Completing the square for a soft Coulomb potential in three dimensions

(a) A particle in three dimensions has H = −∇² + V with V = −10/√(1 + r²) + 6/(1 + r²) (ħ²/2m = 1). E₀ is its lowest energy. Bound E₀ from below by factorizing H, and from above by a trial state.
(b) As in (a), with V = −16/√(1 + r²) + 6/(1 + r²).

Bounds are rounded outwards (lower ones down, upper ones up). Gaps, and the percentages by which bounds miss, come from the rounded numbers as printed.

(a) The ground state has no node, so work among radial states. Here ∇²ψ = ψ″ + 2ψ′/r, with weight r². Put y = 1/√(1 + r²) ∈ (0, 1], so that y′ = −ry³, r² = 1/y² − 1 and V = 6y² − 10y.

For real W(r), integrating ‖ψ′ + Wψ‖² by parts gives H = A†A + U, with A = d/dr + W and U = V + div W − W², where div W = W′ + 2W/r. As A†A ≥ 0, E₀ ≥ inf U, and a number lies under U if the difference can be written with no negative term.

With W = ary, U = −a² + (2a − 10)y + (a² + 6)y² + ay³, and inf U is largest near a = 0.893. For W = ry,
  div W = 2y + y³ and W² = 1 − y²
  U = −1 − 8y + 7y² + y³
  U + 47/15 = 32/15 − 8y + 7y² + y³ = y(y − 1/2)² + 8(y − 33/64)² + 49/7680 ≥ 0
so E₀ ≥ −47/15 > −3.14.

With W = r(ay + by²), U = −a² + (−2ab + 2a − 10)y + (a² − b² + b + 6)y² + (2ab + a)y³ + (b² + 2b)y⁴, and inf U is largest near a = 1.44 and b = −1.07. For W = r(43y/30 − 16y²/15),
  div W = 43y/15 − 16y²/15 + 43y³/30 − 32y⁴/15 and W² = 1849/900 − 688y/225 − 11y²/12 + 688y³/225 − 256y⁴/225
  U = −1849/900 − 917y/225 + 117y²/20 − 731y³/450 − 224y⁴/225
  U + 29/10 = (1 − y)[(y − 1/2)²(2267/720 + 224y/225) + (1681/3600)(y − 29/82)²] ≥ 0
so E₀ ≥ −29/10 = −2.9.

Upper bound. The mean energy of any trial state is at least E₀. Take ψ = φ = y², so that ψ′/φ = −2ry². Averaging over the normalized φ², ⟨yⁿ⁺²⟩/⟨yⁿ⟩ = (n + 1)/(n + 4) and ⟨y⟩ = 4/(3π) (a ratio of beta functions), so ⟨y⟩ = 4/(3π), ⟨y²⟩ = 1/4 and ⟨y⁴⟩ = 1/8. Then
  kinetic = ⟨4y² − 4y⁴⟩ = 1 − 1/2 = 1/2
  potential = ⟨−10y + 6y²⟩ = −40/(3π) + 3/2
and E₀ ≤ 1/2 + 3/2 − 40/(3π) = 2 − 40/(3π) < −2.24.

So −2.90 ≤ E₀ ≤ −2.24, a gap of 50% of the zero-point energy (1.31). Numerically (uncertified) E₀ ≈ −2.857. On the same scale the lower bounds −3.14 and −2.90 miss it by 22% and 3.3%, and the upper by 47%. In the numerical state, and for the last W, ⟨A†A⟩ makes up 2% of E₀ + 29/10 and ⟨U + 29/10⟩ the other 98%.

(b) Put y = 1/√(1 + r²) ∈ (0, 1], so that y′ = −ry³, r² = 1/y² − 1 and V = 6y² − 16y.

With W = ary, U = −a² + (2a − 16)y + (a² + 6)y² + ay³, and inf U is largest near a = 1.49. For W = 3ry/2,
  div W = 3y + 3y³/2 and W² = 9/4 − 9y²/4
  U = −9/4 − 13y + 33y²/4 + 3y³/2
  U + 245/36 = 41/9 − 13y + 33y²/4 + 3y³/2 = (y − 2/3)²(41/4 + 3y/2) ≥ 0
so E₀ ≥ −245/36 > −6.81.

Upper bound. Take ψ = φ = y³, so that ψ′/φ = −3ry². Averaging over the normalized φ², ⟨yⁿ⁺²⟩/⟨yⁿ⟩ = (n + 3)/(n + 6) and ⟨y⟩ = 32/(15π) (a ratio of beta functions), so ⟨y⟩ = 32/(15π), ⟨y²⟩ = 1/2 and ⟨y⁴⟩ = 5/16. Then
  kinetic = ⟨9y² − 9y⁴⟩ = 9/2 − 45/16 = 27/16
  potential = ⟨−16y + 6y²⟩ = −512/(15π) + 3
and E₀ ≤ 27/16 + 3 − 512/(15π) < −6.17.

So −6.81 ≤ E₀ ≤ −6.17, a gap of 18% of the zero-point energy (3.48). Numerically (uncertified) E₀ ≈ −6.518. On the same scale the lower bound misses it by 8.4%, and the upper by 10%. In the numerical state, ⟨A†A⟩ makes up 7% of E₀ + 245/36 and ⟨U + 245/36⟩ the other 93%.